Stretching zero-point energy of nitrous acid

Consider the 3 bonds of nitrous acid (SMILES O=NO), with the dihedral O–N–O–H near 180°, leaving out all other motion: 1 is N–O (1.163 Å, a = 2.47 Å⁻¹); 2 is N–O (1.430 Å, a = 2.26 Å⁻¹); 3 is O–H (0.968 Å, a = 2.31 Å⁻¹). With Δrᵢ a bond's extension and aᵢ its Morse parameter, let xᵢ = aᵢΔrᵢ ∈ ℝ, pᵢ = −i∂/∂xᵢ and yᵢ = 1 − exp(−xᵢ). Wilson's kinetic matrix and B3LYP/def2-TZVPP force constants, rounded and without couplings under 0.4%, give symmetric matrices g and f. In cm⁻¹, H = p·gp + y·fy, with

p·gp = 13.8p₁² + 11.5p₂² + 94.9p₃² − 4.8p₁p₂ − 2.4p₂p₃,
y·fy = 59200y₁² + 14000y₂² + 37600y₃² + 21000y₁y₂ − 800y₁y₃ + 520y₂y₃.

Bound its lowest eigenvalue E. All claims are about this model, not about experiment.

Bounds, including any figure marked "at least", are rounded outwards (lower ones down, upper ones up); within lower bounds, ε and d·η/2 are rounded up, and the bonds' energies down, while the full N is shrunk slightly. The percentages below come from the printed numbers.

Uncoupled, each bond would be a Morse oscillator with energy √(gᵢᵢfᵢᵢ) − gᵢᵢ/4, in all 900.408 + 398.373 + 1865.254 = 3164.035. Since |2gᵢⱼpᵢpⱼ| ≤ ε(gᵢᵢpᵢ² + gⱼⱼpⱼ²) for ε = |gᵢⱼ|/√(gᵢᵢgⱼⱼ), and likewise for f, paying for the cross terms leaves the shares (0.809, 0.772, 0.963) of the gᵢᵢ and (0.626, 0.623, 0.979) of the fᵢᵢ. So E ≥ 640.43 + 276.05 + 1811.28 = 2727.76, and with one quantum in bond 2 the next level is at least 3266.54.

Completing a square with any vector field F(x) gives p·gp ≥ div F − F·g⁻¹F. Take F = N(y − η) for a matrix N with diagonal d, so that div F = Σdᵢ(1 − yᵢ), and put η = f⁻¹d/2. What remains is a quadratic form, and

E ≥ tr N − d·η/2 whenever f − Nᵀg⁻¹N ⪰ 0.

For N = diag(811.3, 331.8, 1886.4) that matrix has the pivots 9710, 1.93, 0.0615, and E ≥ 3029.5 − 27.19. The choice N = √(gf) makes the matrix vanish. Its trace is half the sum of the harmonic frequencies 746.3, 1775.3, 3777.8, which before their rounding is at least 3149.73. It has d = (890.63, 370.20, 1888.91) and η = (0.00626, 0.00806, 0.0251), whose unrounded values give d·η/2 ≤ 28.02. A rounded version that passes the test exactly is N = [890.61, 88.28, −1.63; −16.8, 370.19, −18.24; −18.16, 4.2, 1888.88], which gives 3121.66.

From above, take the product of exp(−bᵢ(1 − mᵢ)xᵢ + bᵢyᵢ), with b = (65.5, 34.89, 19.9) and means ⟨y⟩ = m = (0.00616, 0.00924, 0.0251). Its energy is 1568.48 (kinetic) + 1568.91 (variances) + 28.32 (m·fm). Ritz's method multiplies it by polynomials in y. Each distance below is to the best opposite bound, 3121.905 or 3121.918, relative to the anharmonic correction 28.02.

method | bound | distance | time
N diagonal | ≥ 3002.31 | 427% | 20 ms
N on bonds that meet (7 entries) | ≥ 3118.3 | 13% | 20 ms
N full (9 entries) | ≥ 3121.71 | 0.74% | 5 ms
degree 0 (1 function) | ≤ 3165.8 | 157% | 20 ms
degree 2 (10 functions) | ≤ 3123.8 | 6.8% | 20 ms
degree 4 (35 functions) | ≤ 3122.02 | 0.41% | 20 ms
degree 6 (84 functions) | ≤ 3121.922 | 0.061% | 30 ms
degree 8 (165 functions) | ≤ 3121.918 | 0.046% | 30 ms

Temple's inequality, with the variance 1.724 at degree 8 and the next level's bound 3266.54, gives E ≥ 3121.905. That beats the full N. So 3121.905 ≤ E ≤ 3121.918 for nitrous acid, and the uncoupled value is too high by at least 42.

Forcing some entries of N to zero, and maximizing its trace again, shows what the 3 kinds of pair with the largest |NᵢⱼNⱼᵢ| are worth; the loss is the fall in the lower bound. Couplings are relative to the geometric mean of the diagonal, and the correlation of the y's is the Ritz state's.

pairs | bonds | in g | in f | correlation | loss
(1,2) | N–O, N–O | −0.191 | 0.365 | −0.257 | 120
(2,3) | N–O, O–H | −0.036 | 0.011 | −0.019 | 5.1
(1,3) | N–O, O–H | 0 | −0.008 | 0.006 | 3.4

For other masses, recalculate the full N, and the Ritz value at degree 8 with b and m adapted to the new g. A deuteron on bond 3 makes g₃₃ = 50.31 and 2619.06 ≤ E ≤ 2619.27.

Gaps and ratios use the printed bounds unless stated. Intermediate decimals and uncertified values are each rounded from full precision. The final lower bound is from Temple's inequality. The rounded N that is printed proves less.